Proving the ground-state spin of a seven-site cluster with 17 bonds as a hopping varies

The seven sites have one orbital each, and the 17 bonds are 1–2–…–7, 1–4, 1–6, 1–7, 2–5, 2–6, 2–7, 3–6, 3–7, 4–6, 4–7 and 5–7. The Hamiltonian is H = −t Σ hᵢⱼ + U Σ nᵢ↑nᵢ↓, where hᵢⱼ = Σσ (c†ᵢσ cⱼσ + h.c.) hops along a bond. Here t = 1 and U = 4, so energies are in units of t.

Let H(λ) be this Hamiltonian with the hopping on 1–6, 1–7, 3–6, 3–7, 5–6 and 5–7 multiplied by λ. E(S) is the finite model's lowest energy with eight electrons and total spin S. Which spin is lowest at each point of 0.2 ≤ λ ≤ 1?

Lower bounds are rounded down, intervals where the spin is proved are rounded inwards, and those that contain a crossing outwards. Percentages come from the printed intervals.

Values on a grid prove nothing in between, but each E is a minimum of functions linear in λ, and so is concave. It therefore lies above the chord through any two lower bounds, between their points, and below the straight line ⟨H(λ)⟩ of any one trial state, whose slope is that state's hopping energy on the scaled bonds per unit λ. The lower bounds below come from verified Cholesky factorizations (the numbers of multiplets are 588 for S = 1 and 140 for S = 2; 0.8 s in all), and the lines from the lowest state at each point, rounded upwards.

λ | E(1) ≥ | line above E(1) | E(2) ≥ | line above E(2) | other spins ≥
0.2 | −0.8886 | −1.0149 + 0.6323λ | −0.8679 | −0.7169 − 0.7545λ | −0.7044
0.22 | −0.8764 | −1.0048 + 0.584λ | −0.8832 | −0.7136 − 0.7703λ | −0.6720
0.5 | −0.9111 | −0.0949 − 1.6321λ | −1.1298 | −0.6342 − 0.9909λ | −0.6889
0.7476 | −1.3989 | 0.3195 − 2.2983λ | −1.3994 | −0.5118 − 1.187λ | −1.2195
0.75 | −1.4044 | 0.324 − 2.3044λ | −1.4022 | −0.5103 − 1.189λ | −1.2261
1 | −2.0547 | 0.8208 − 2.8754λ | −1.7397 | 0.8607 − 2.6002λ | −1.9749

The lines above E(2) from λ = 0.22 and 0.5 meet at λ ≈ 0.35993, at a height of −0.9909. The nearest rival chord, under E(1), is at −0.8937 there and clears both ends too, so S = 2 on that whole interval. Between λ = 0.2 and 0.22, the chord under E(2) minus the line −1.0149 + 0.6323λ above E(1) goes from 0.02054 to −0.007406, which gives S = 1 from 0.2 up to 0.214. Between λ = 0.22 and 0.2, the chord under E(1) minus the line −0.7136 − 0.7703λ above E(2) goes from 0.006666 to −0.02094, which gives S = 2 from 0.22 down to 0.21518. The points were chosen one at a time, each near the middle of a long stretch that was still open. Using every interval's chords and the lines from its two ends, they decide this much:

point added | proved | share of the range left open
0.2 and 1 | S = 1 on (0.2, 0.211) and (0.939, 1) | 91%
0.5 | S = 1 on (0.2, 0.213) and (0.81, 1); S = 2 on (0.231, 0.668) | 20%
0.75 | S = 1 on (0.2, 0.213) and (0.749, 1); S = 2 on (0.231, 0.747) | 2.5%
0.22 | S = 1 on (0.2, 0.2148) and (0.7483, 1); S = 2 on (0.2152, 0.747) | 0.21%
0.7476 | S = 1 on (0.2, 0.21489) and (0.74816, 1); S = 2 on (0.21518, 0.74787) | 0.073%

The triplet and the quintet cross somewhere in 0.21489 ≤ λ ≤ 0.21518. At λ = 0.22 their lines' slopes are 0.584 and −0.7703, so raising λ favours the quintet. The quintet and the triplet cross somewhere in 0.74787 ≤ λ ≤ 0.74816. At λ = 0.7476 their lines' slopes are −1.187 and −2.2983, so raising λ favours the triplet.